Free energy of the spin-½ XYZ model on the square lattice with axial second neighbours at T = 10

The infinite square lattice with axial second neighbours has a site at each integer (x,y). Sites that differ by (1,0) or (0,1) share a bond of type 1, and those that differ by (2,0) share a bond of type 2. Each site has Pauli matrices X, Y, Z, and H is the sum of XᵢXⱼ + 2 YᵢYⱼ + 4 ZᵢZⱼ over bonds of type 1 and −(1/2) XᵢXⱼ − YᵢYⱼ − 2 ZᵢZⱼ over bonds of type 2. Bound f = −T ln tr e^(−H/T) per site.

Bounds are rounded outwards (lower ones down, upper ones up). Gaps and their scale Δ come from the printed numbers, and Δ is rounded up.

Cover the lattice with copies of a tile of N sites. The product of their Gibbs states gives Nf ≤ −T ln tr e^(−H_tile/T) + ⟨cut bonds⟩ (Gibbs–Bogoliubov). For a lower bound, put bonds related by H's symmetries in one class, and divide each coupling in the tile by the share of its class that the tiles keep. H is then the mean of that tiling's symmetric images, and as f is concave in H, Nf is at least the scaled tile's free energy.

The tile 1 = (0,0), 2 = (0,1), repeated by (1,0) and (0,2), has these levels.
even number of ↓: on ↑↑, ↓↓, [4, −1; −1, 4] gives 3, 5
odd number of ↓: on ↑↓, ↓↑, [−4, 3; 3, −4] gives −7, −1
The trace is e^(7/10) + e^(1/10) + e^(−3/10) + e^(−1/2) ≈ 4.46627, and the cut bonds average zero, so f ≤ −7.4827. It lacks a class of bond, and so gives no lower bound.

The tile 1 = (−1,0), 2 = (0,0), 3 = (1,0), repeated by (3,0) and (0,1), has these levels.
even number of ↓: on ↑↑↑, ↑↓↓, ↓↑↓, ↓↓↑, [6, −1, 1/2, −1; −1, 2, 3, −3/2; 1/2, 3, −10, 3; −1, −3/2, 3, 2] gives −11.551, 1.689, 7/2, 6.362
odd number of ↓: on ↑↑↓, ↑↓↑, ↓↑↑, ↓↓↓, [2, 3, −3/2, −1; 3, −10, 3, 1/2; −3/2, 3, 2, −1; −1, 1/2, −1, 6] gives −11.551, 1.689, 7/2, 6.362
With them unrounded, the trace is 2e^(1.15509) + 2e^(−0.1689) + 2e^(−0.3500) + 2e^(−0.6362) ≈ 10.5058, so f ≤ −7.8397.

The tile 1 = (0,−1), 2 = (1,−1), 3 = (0,0), 4 = (1,0), repeated by (2,0) and (0,2), has these levels.
even number of ↓: the characteristic polynomial has the factor E³ − 336E + 1024, and the levels are −19.697, −16, 0 (×3), 3.140, 16, 16.558
odd number of ↓: −8, −4, 0 (×4), 4, 8
With them unrounded, the trace is e^(1.97) + e^(8/5) + e^(4/5) + e^(2/5) + 7 + … ≈ 25.082, so f ≤ −8.0553.

These are the bounds from the tiles found to keep the most squared coupling, with times that leave out that search.
N | bonds kept | f ≥ | f ≤ | time
2 | 1 of 6 | – | −7.4827 | <0.01 s
3 | 3 of 9 | – | −7.8397 | <0.01 s
4 | 4 of 12 | – | −8.0553 | <0.01 s
5 | 6 of 15 | −12.6330 | −8.1513 | 0.01 s
6 | 9 of 18 | −12.1492 | −8.4547 | 0.02 s
8 | 14 of 24 | −11.8552 | −8.6695 | 0.03 s
9 | 15 of 27 | −11.7053 | −8.6590 | 0.1 s
10 | 19 of 30 | −11.7051 | −8.8026 | 0.5 s

Now order the sites by y, then x. Give each a shield, a few earlier sites, and let h be its bonds to earlier sites. By strong subadditivity, f is at least the mean over sites of ⟨h⟩ − T[S(site and shield) − S(shield)]. Each term alone is at least −T ln λmax(R), where R is e^(−h/T) traced over the site.
(0,0) has the earlier neighbours (−1,0), (−2,0), (0,−1), and R has eigenvalues 2.051 (×2), 2.299 (×2), 2.539 (×2), 3.288 (×2). Its shield then grows by (1,−1), (2,−1), (3,−1).
So −10 ln(3.288) gives f ≥ −11.91. The Markov entropy decomposition instead minimizes that mean over density matrices that agree wherever their images under H's symmetries overlap, with shields grown to k sites. Its gap to the best tiling's f ≤ −8.8026 is given relative to Δ = 3.75, the most that the best lower bound lets f lie below −T ln 2.
k | unknown averages | f ≥ | gap/Δ | time
3 | 36 | −11.2719 | 66% | 0.07 s
4 | 111 | −10.9232 | 57% | 0.2 s
5 | 291 | −10.7616 | 52% | 2 s
6 | 1593 | −10.6785 | 50% | 170 s

These are some uncertified averages in the density matrices that attain those bounds.
average | k = 3 | k = 4 | k = 6
⟨XX⟩ on (0,0), (1,0) | −0.101 | −0.091 | −0.095
⟨YY⟩ on (0,0), (1,0) | −0.134 | −0.118 | −0.118
⟨ZZ⟩ on (0,0), (1,0) | −0.768 | −0.780 | −0.817
⟨XX⟩ on (0,0), (0,1) | −0.099 | −0.099 | −0.114
⟨YY⟩ on (0,0), (0,1) | −0.131 | −0.126 | −0.139
⟨ZZ⟩ on (0,0), (0,1) | −0.770 | −0.752 | −0.784
⟨XX⟩ on (0,0), (2,0) | 0.005 | −0.003 | −0.003
⟨YY⟩ on (0,0), (2,0) | 0.078 | 0.051 | 0.042
⟨ZZ⟩ on (0,0), (2,0) | 0.639 | 0.740 | 0.784

For comparison, the high-temperature series −T ln 2 − (189/8)T⁻¹ − (103/2)T⁻² − (9653/64)T⁻³ is no bound. It is set beside the bounds on f here.
T | k = 4 ≥ | tiles ≤ | series
40 | −28.521 | −28.127 | −28.351
20 | −15.617 | −14.710 | −15.192
10 | −10.924 | −8.802 | −9.960
5 | −10.411 | −7.180 | −11.457
5/2 | −10.553 | −6.932 | −29.076